Bounds on the charge dispersion of a superconducting island with Josephson energy −6 cos φ − cos 3φ + 2.4 cos 6φ

A superconducting island has H = 4(n − g)² + V in units of its charging energy e²/2C, with V = −6 cos φ − cos 3φ + 2.4 cos 6φ. The phase φ has period 2π, and n = −i d/dφ counts Cooper pairs, with no cut-off. The offset charge is g. Bound the charge dispersion, Δ, which is the ground energy at g = ½ minus that at g = 0.

Bounds, including derived ones, are rounded outwards (lower ones down, upper ones up). The relative width of Δ's interval comes from the printed numbers.

Gauging g away makes ψ periodic at g = 0 and antiperiodic at g = ½. Let E₀ be the lowest periodic level, and E₊ and E₋ the lowest even and odd antiperiodic ones, so that Δ = min(E₊, E₋) − E₀. In z = cos φ, V = 76.8z⁶ − 115.2z⁴ − 4z³ + 43.2z² − 3z − 2.4. Each of these states has the sign of a known function G, so μₜ = ∫zᵗ Gψ dφ are moments of a positive measure (Handy and Bessis). Write (H − E)Gh = GR, with primes for d/dz. Then ∫GRψ = 0 for h = zᵗ is their recursion, and their Hankel minors are nonnegative.
For E₀, with G = 1 and μ₀ = 1:
  R = (4z² − 4)h″ + 4zh′ + (76.8z⁶ − 115.2z⁴ − 4z³ + 43.2z² − 3z − 2.4 − E)h
  76.8μₜ₊₆ − 115.2μₜ₊₄ − 4μₜ₊₃ + 43.2μₜ₊₂ − 3μₜ₊₁ + [0.8(5t² − 3) − E]μₜ − 4t(t − 1)μₜ₋₂ = 0
  μ₆ = (12 + 5E + 15μ₁ − 216μ₂ + 20μ₃ + 576μ₄)/384
  μ₇ = (−8μ₁ + 5Eμ₁ + 15μ₂ − 216μ₃ + 20μ₄ + 576μ₅)/384
  μ₈ = (116 + 15E + 45μ₁ − 784μ₂ + 10Eμ₂ + 90μ₃ + 1296μ₄ + 40μ₅)/768
  μ₄μ₆ − μ₅² = (12μ₄ + 5Eμ₄ + 15μ₁μ₄ − 216μ₂μ₄ + 20μ₃μ₄ + 576μ₄² − 384μ₅²)/384 ≥ 0
For E₊, with G = cos(φ/2) and μ₀ = 1:
  R = (4z² − 4)h″ + (8z − 4)h′ + (76.8z⁶ − 115.2z⁴ − 4z³ + 43.2z² − 3z − 1.4 − E)h
  76.8μₜ₊₆ − 115.2μₜ₊₄ − 4μₜ₊₃ + 43.2μₜ₊₂ − 3μₜ₊₁ + [0.2(20t² + 20t − 7) − E]μₜ − 4tμₜ₋₁ − 4t(t − 1)μₜ₋₂ = 0
  μ₆ = (7 + 5E + 15μ₁ − 216μ₂ + 20μ₃ + 576μ₄)/384
  μ₇ = (20 − 33μ₁ + 5Eμ₁ + 15μ₂ − 216μ₃ + 20μ₄ + 576μ₅)/384
  μ₈ = (101 + 15E + 125μ₁ − 874μ₂ + 10Eμ₂ + 90μ₃ + 1296μ₄ + 40μ₅)/768
  μ₄μ₆ − μ₅² = (7μ₄ + 5Eμ₄ + 15μ₁μ₄ − 216μ₂μ₄ + 20μ₃μ₄ + 576μ₄² − 384μ₅²)/384 ≥ 0
For E₋, with G = sin(φ/2) and μ₀ = 1:
  R = (4z² − 4)h″ + (8z + 4)h′ + (76.8z⁶ − 115.2z⁴ − 4z³ + 43.2z² − 3z − 1.4 − E)h
  76.8μₜ₊₆ − 115.2μₜ₊₄ − 4μₜ₊₃ + 43.2μₜ₊₂ − 3μₜ₊₁ + [0.2(20t² + 20t − 7) − E]μₜ + 4tμₜ₋₁ − 4t(t − 1)μₜ₋₂ = 0
  μ₆ = (7 + 5E + 15μ₁ − 216μ₂ + 20μ₃ + 576μ₄)/384
  μ₇ = (−20 − 33μ₁ + 5Eμ₁ + 15μ₂ − 216μ₃ + 20μ₄ + 576μ₅)/384
  μ₈ = (101 + 15E − 35μ₁ − 874μ₂ + 10Eμ₂ + 90μ₃ + 1296μ₄ + 40μ₅)/768
  μ₄μ₆ − μ₅² = (7μ₄ + 5Eμ₄ + 15μ₁μ₄ − 216μ₂μ₄ + 20μ₃μ₄ + 576μ₄² − 384μ₅²)/384 ≥ 0

An h with R > 0 contradicts this, and so excludes E. For G = 1 and E = −2.87,
  h = z⁸ + 3z⁷ + 2z⁶ − 4z⁵ − 5z⁴ − 0.17z³ − 0.55z² − 6.4z − 6.24
  h′ = 8z⁷ + 21z⁶ + 12z⁵ − 20z⁴ − 20z³ − 0.51z² − 1.1z − 6.4
  h″ = 56z⁶ + 126z⁵ + 60z⁴ − 80z³ − 60z² − 1.02z − 1.1
  R = 76.8z¹⁴ + 230.4z¹³ + 38.4z¹² − 656.8z¹¹ − 583.2z¹⁰ + 566.344z⁹ + 883.63z⁸ − 41.326z⁷ − 554.252z⁶ − 158.744z⁵ + 158.848z⁴ + 63.9301z³ − 19.4265z² − 5.808z + 1.4672
R is positive for −1 < z < 1, with minimum 0.033 at z ≈ 0.764. Here h < 0, so the local energy E + R/h is below E, and E₀ < −2.87.
For G = cos(φ/2) and E = −3.3,
  h = −z⁶ + 1.5z⁴ − 0.1z² + 0.5z + 1.34
  h′ = −6z⁵ + 6z³ − 0.2z + 0.5
  h″ = −30z⁴ + 18z² − 0.2
  R = −76.8z¹² + 230.4z¹⁰ + 4z⁹ − 223.68z⁸ + 35.4z⁷ + 9.332z⁶ − 37.7z⁵ + 82.162z⁴ − 7.46z³ − 18.202z² + 1.73z + 1.346
R is positive for −1 < z < 1, with minimum 0.055 at z ≈ 0.937. As h > 0 too, the local energy E + R/h exceeds E, and E₊ > −3.3 (Barta).
The table has the best bounds found as more moments are used, each with an exactly checked h. Diagonalization guides the search for E.

moments up to | E₀ | E₊ | E₋ | Δ | seconds
z⁶ | [−7.8, 9.5] | [−6.8, 10.5] | [−6.9, 10.5] | ≤ 18.3 | 0.1
z⁸ | [−5.4, 0.2] | [−5.3, −0.2] | [0.008, 5.2] | ≤ 5.2 | 0.1
z¹⁰ | [−5.3, −0.5] | [−5.2, −0.6] | [0.3, 5.0] | ≤ 4.7 | 0.1
z¹² | [−3.6, −2.0] | [−3.21, −2.54] | [2.0, 3.5] | ≤ 1.06 | 0.2
z¹⁶ | [−2.947, −2.906] | [−2.898, −2.861] | [2.601, 2.639] | [0.008, 0.086] | 0.3
z²⁰ | [−2.92632, −2.92605] | [−2.87993, −2.87981] | [2.61982, 2.62001] | [0.04612, 0.04651] | 0.5
z²⁴ | [−2.926193, −2.926176] | [−2.8798742, −2.8798689] | [2.619919, 2.619932] | [0.0463018, 0.0463241] | 0.7

The last interval for Δ has a width of 4.8×10⁻⁴ times its midpoint. At g = ½ the ground state is even about φ = 0 in this gauge, and the first excitation energy lies in [5.4997879, 5.4998062].

The same method gives Δ as the capacitance is scaled, with V and the unit of energy kept.

factor | Δ
0.5 | [0.40205, 0.40218]
1 | [0.0463018, 0.0463241]
2 | [0.00204613, 0.00204710]
3 | [0.000182874, 0.000182887]